A nuclear rotor with a frozen quasiparticle at spin 21/2: bounds from sums of squares

A rigid core with rotational constants a_k = 4, 1, 4 carries a fixed angular momentum j = (0, 0, 13/2). Its energy is Σ a_k (S_k − j_k)², less the constant 169. On the 22 states of S = 21/2, with [S_x, S_y] = iS_z,
H = 4 S_x² + S_y² + 4 S_z² − 52 S_z.
Bound the lowest eigenvalue E.

Bounds are rounded outwards (lower ones down, upper ones up). Gaps and percentages come from the printed numbers, unless stated otherwise.

A coherent state along the unit vector n has ⟨S_x²⟩ = 105 n_x² + 5.25, so ⟨H⟩ = 420 n_x² + 105 n_y² + 420 n_z² − 546 n_z + 47.25. At n = (0, 0.5, √0.75), E ≤ −84.34. At the unrounded minimum the curvatures of ⟨H⟩/S are 14.93 and 60.00, so harmonic fluctuations would lower its −84.350 by (√60.00 − √14.93)²/4, to −88.118 (uncertified). With m the projection on the unrounded best n, the states m = 19/2 and 17/2 lie 37.5 and 75.7 above m = 21/2, and |⟨21/2|H|17/2⟩| ≈ 16.3. Mixing m ≥ 17/2 gives E ≤ −87.790, m ≥ 13/2 gives E ≤ −88.839, m ≥ 5/2 gives E ≤ −90.532 and m ≥ −11/2 gives E ≤ −92.176.

Berezin–Lieb. H is an integral over coherent-state projectors, which resolve the identity, of a function found by S_x → 11.5 n_x and S_x² → 11.5·12 n_x² − 5.75. So E is at least that function's minimum on the sphere. The function is 552 n_x² + 138 n_y² + 552 n_z² − 598 n_z − 51.75. Adding −138 (n² − 1) and completing squares, E ≥ −51.75 + 138 − 299²/414 ≥ −129.70.

Real squares. Adding −1 times the Casimir S_x² + S_y² + S_z² = 120.75 gives H − 120.75 = 3 S_x² + 3 S_z² − 52 S_z. Completing each square, E ≥ 120.75 − 26²/3 ≥ −104.59. Equality would need the sharp values S_x = 0 and S_z ≈ 8.67, against ΔS_x ΔS_y ≥ |⟨S_z⟩|/2 ≈ 4.335.

Complex squares are positive too, and bring in the commutators:
A = 3.03 S_x + 0.3 iS_y, A†A = 9.1809 S_x² + 0.09 S_y² − 0.909 S_z,
B = 3.03 S_z − 25.85, B†B = 9.1809 S_z² − 156.651 S_z + 668.2225.
With −0.97 times the Casimir,
H − 117.1275 = 3.03 S_x² + 0.03 S_y² + 3.03 S_z² − 52 S_z = A†A/3.03 + B†B/3.03 + r S_y² − 25.85²/3.03,
where r = 0.03 − 0.3²/3.03 ≈ 0.00030 > 0. So E ≥ 117.1275 − 25.85²/3.03 ≥ −103.41.

Diagonalization gives E ≤ −92.17866, which is about 7.83 below the best coherent state's −84.350. Gaps are shares of that 7.83. The ground state's unrounded moments give ⟨A†A/3.03⟩ ≈ 1.8, ⟨B†B/3.03⟩ ≈ 9.4 and ⟨r S_y²⟩ ≈ 0.0074. The harmonic estimate is too high by 52%. The best sums of squares of polynomials of degree d in the spin give these bounds, beside the (uncertified) moments of their dual solutions. Each row has its own certificate, which isn't printed, so d = 1 can beat the rounded squares above.
d | operators | E ≥ | gap | ⟨S_x²⟩ | ⟨S_y²⟩ | ⟨S_z²⟩ | ⟨S_z⟩ | time
1 | 4 | −103.38241 | 143% | 0.39 | 47.25 | 73.11 | 8.55 | 20 ms
2 | 9 | −92.26970 | 1.2% | 1.31 | 25.31 | 94.13 | 9.60 | 60 ms
3 | 16 | −92.17904 | 0.0049% | 1.31 | 24.78 | 94.66 | 9.63 | 0.1 s
exact | – | −92.17867 | – | 1.31 | 24.78 | 94.66 | 9.63 | –

For other spins, with the linear terms multiplied by S/10.5, the energy, that scale and each method's gap are below. The row S = 21/2 uses the figures above, and the others unrounded ones.
S | E ≤ | scale | Berezin–Lieb | real squares | d = 1 | d = 2
5/2 | −1.08 | 1.39 | 855% | 212% | 167% | ≤0.01%
5 | −15.56 | 3.80 | 516% | 146% | 121% | 0.13%
21/2 | −92.17 | 7.83 | 479% | 159% | 143% | 1.2%
21 | −409.38 | 11.1 | 686% | 271% | 258% | 9.7%
42 | −1731.06 | 14.3 | 1090% | 478% | 467% | 26%